When does the well e^(−r) − r e^(−4r) first bind in the s wave? Pointwise and averaged bounds

Take H = −∇² − g v(r) (ħ = 1, mass ½) in the continuum in three dimensions, with v(r) = e^(−r) − r e^(−4r). Bound states with ℓ = 0 appear at g = g₁, g₂, …. Write the radial function at zero energy as f/r, and bound g₁ by iterating from f₀ = 1. Compare the start 1 − e^(−r), and the case of v multiplied by e^(−r).

Bounds are rounded outwards (lower ones down, upper ones up), and Temple's parameter ρ is rounded down. Errors and gaps come from the printed numbers.

Let h = Gf be the bounded solution of −h″ = v f with h(0) = 0. G has a positive kernel and eigenvalues 1/gⱼ, so g₁ lies between the extremes of f/Gf for any positive f (Collatz–Wielandt). Put fₙ₊₁ = Gfₙ.

v f₀ = e^(−r) − r e^(−4r)
f₁ = 31/32 − e^(−r) + (1/32 + r/16)e^(−4r)
f₀/f₁ has its minimum 1/(31/32) = 32/31 ≈ 1.0323 at r = ∞, and diverges at r = 0.
v f₁ = 31e^(−r)/32 − e^(−2r) − 31r e^(−4r)/32 + (1/32 + 17r/16)e^(−5r) − (r/32 + r²/16)e^(−8r)
f₂ = 2893877/4096000 − 31e^(−r)/32 + e^(−2r)/4 + (31/1024 + 31r/512)e^(−4r) − (73/4000 + 17r/400)e^(−5r) + (7/32768 + r/1024 + r²/1024)e^(−8r)
f₁/f₂ has its minimum (31/32)/(2893877/4096000) = 3968000/2893877 ≈ 1.3712 at r = ∞, and has its maximum, from the slopes, (15/16)/(46717/102400) = 96000/46717 ≈ 2.0549 at r = 0. Then f₃ and f₄ are found in the same way, but not written out.

G is symmetric, so aᵢ₊ⱼ = ∫₀^∞ v fᵢ fⱼ dr depends only on i + j, and each aₖ/aₖ₊₁ is a Rayleigh quotient above g₁.
a₀ = 1 − 1/16 = 15/16 = 0.9375
a₁ = 31/32 − 1/2 − 31/512 + 1/160 + 17/400 − 1/2048 − 1/4096 = 46717/102400 ≈ 0.4562207, a₀/a₁ = 96000/46717 ≈ 2.054926
a₂ ≈ 0.2970421, a₁/a₂ ≈ 1.535879
a₃ ≈ 0.1992339, a₂/a₃ ≈ 1.490921
a₄ ≈ 0.1342510, a₃/a₄ ≈ 1.484040

Temple's inequality needs a number ρ ≤ g₂. Here Tr G = ∫ r v dr = 31/32 = 0.96875, so g₁ ≤ a₁/a₂ ≤ 1.536 gives g₂ ≥ 1/(31/32 − 1/1.536) ≥ 3.14. With ρ = 3.14, g₁ ≥ (ρaₖ₊₁ − aₖ)/(ρaₖ₊₂ − aₖ₊₁) if the numerator is positive, and k = 0 gives about 0.495033/0.476491. The row for fₙ gives the extremes of fₙ₋₁/fₙ, and then Temple's lower and Rayleigh's upper bound from the unrounded moments up to a₂ₙ, each pair with its relative gap.

iterate | least ratio | greatest | gap/g₁ | Temple | Rayleigh | gap/g₁
f₁ | 1.03 | none | open | 1.03 | 1.536 | 34%
f₂ | 1.37 | 2.06 | 47% | 1.4778 | 1.4841 | 0.42%
f₃ | 1.458 | 1.536 | 5.3% | 1.48243 | 1.482629 | 0.013%
f₄ | 1.4778 | 1.4910 | 0.89% | 1.4825748 | 1.4825814 | 0.00045%

A validated node count gives 1.48257971 < g₁ < 1.48257972, and g₂ ≈ 8.002. Measured from the middle of that interval, the last step divided the least ratio's error by 5.1 and Rayleigh's by 29. Knowing g₂ ≥ 8 would raise Temple's bound at f₂ to 1.48247, and cut its error from 0.32% to 0.0074%.

Starting instead from f₀ = 1 − e^(−r):
v f₀ = e^(−r) − e^(−2r) − r e^(−4r) + r e^(−5r)
f₁ = 2939/4000 − e^(−r) + e^(−2r)/4 + (1/32 + r/16)e^(−4r) − (2/125 + r/25)e^(−5r)
f₀/f₁ has its minimum 1/(2939/4000) = 4000/2939 ≈ 1.3610 at r = ∞, and has its maximum, from the slopes, 1/(191/400) = 400/191 ≈ 2.0942 at r = 0. Then f₂ is found in the same way, but not written out.
a₀ = 1 − 1 + 1/3 − 1/16 + 2/25 − 1/36 = 1163/3600 ≈ 0.3230556
a₁ ≈ 0.21641155, a₀/a₁ ≈ 1.492783
a₂ ≈ 0.14579433, a₁/a₂ ≈ 1.484362
So a₁/a₂ gives g₁ ≤ 1.4844, an error of 0.12% instead of 3.6%, and f₁/f₂ lies between 1.456 and 1.542, a gap of 5.8% instead of 47%.

For v multiplied by e^(−r), from f₀ = 1:
v f₀ = e^(−2r) − r e^(−5r)
f₁ = 117/500 − e^(−2r)/4 + (2/125 + r/25)e^(−5r)
f₀/f₁ has its minimum 1/(117/500) = 500/117 ≈ 4.2735 at r = ∞, and diverges at r = 0.
v f₁ = 117e^(−2r)/500 − e^(−4r)/4 − 117r e^(−5r)/500 + (2/125 + 29r/100)e^(−7r) − (2r/125 + r²/25)e^(−10r)
f₂ = 563789/13720000 − 117e^(−2r)/2000 + e^(−4r)/64 + (117/31250 + 117r/12500)e^(−5r) − (173/85750 + 29r/4900)e^(−7r) + (7/125000 + r/3125 + r²/2500)e^(−10r)
f₁/f₂ has its minimum (117/500)/(563789/13720000) = 3210480/563789 ≈ 5.6945 at r = ∞, and has its maximum, from the slopes, (23/50)/(26021/490000) = 225400/26021 ≈ 8.6622 at r = 0.
a₀ = 1/2 − 1/25 = 23/50 = 0.46
a₁ = 117/1000 − 1/16 − 117/12500 + 2/875 + 29/4900 − 1/6250 − 1/12500 = 26021/490000 ≈ 0.05310408, a₀/a₁ = 225400/26021 ≈ 8.662234
a₂ ≈ 0.0082829013, a₁/a₂ ≈ 6.411290
a₃ ≈ 0.0013338907, a₂/a₃ ≈ 6.209580
a₄ ≈ 0.00021590764, a₃/a₄ ≈ 6.178062
Tr G = 117/500 = 0.234 and g₁ ≤ a₁/a₂ ≤ 6.412 allow ρ = 12.8. Temple's quotient at f₂ is about 0.00879090/0.00142973, so the moments give 6.148 ≤ g₁ ≤ 6.1781, while f₁/f₂ lies between 5.69 and 8.67. These gaps are 0.49% and 48% of the node count's g₁ ≈ 6.171.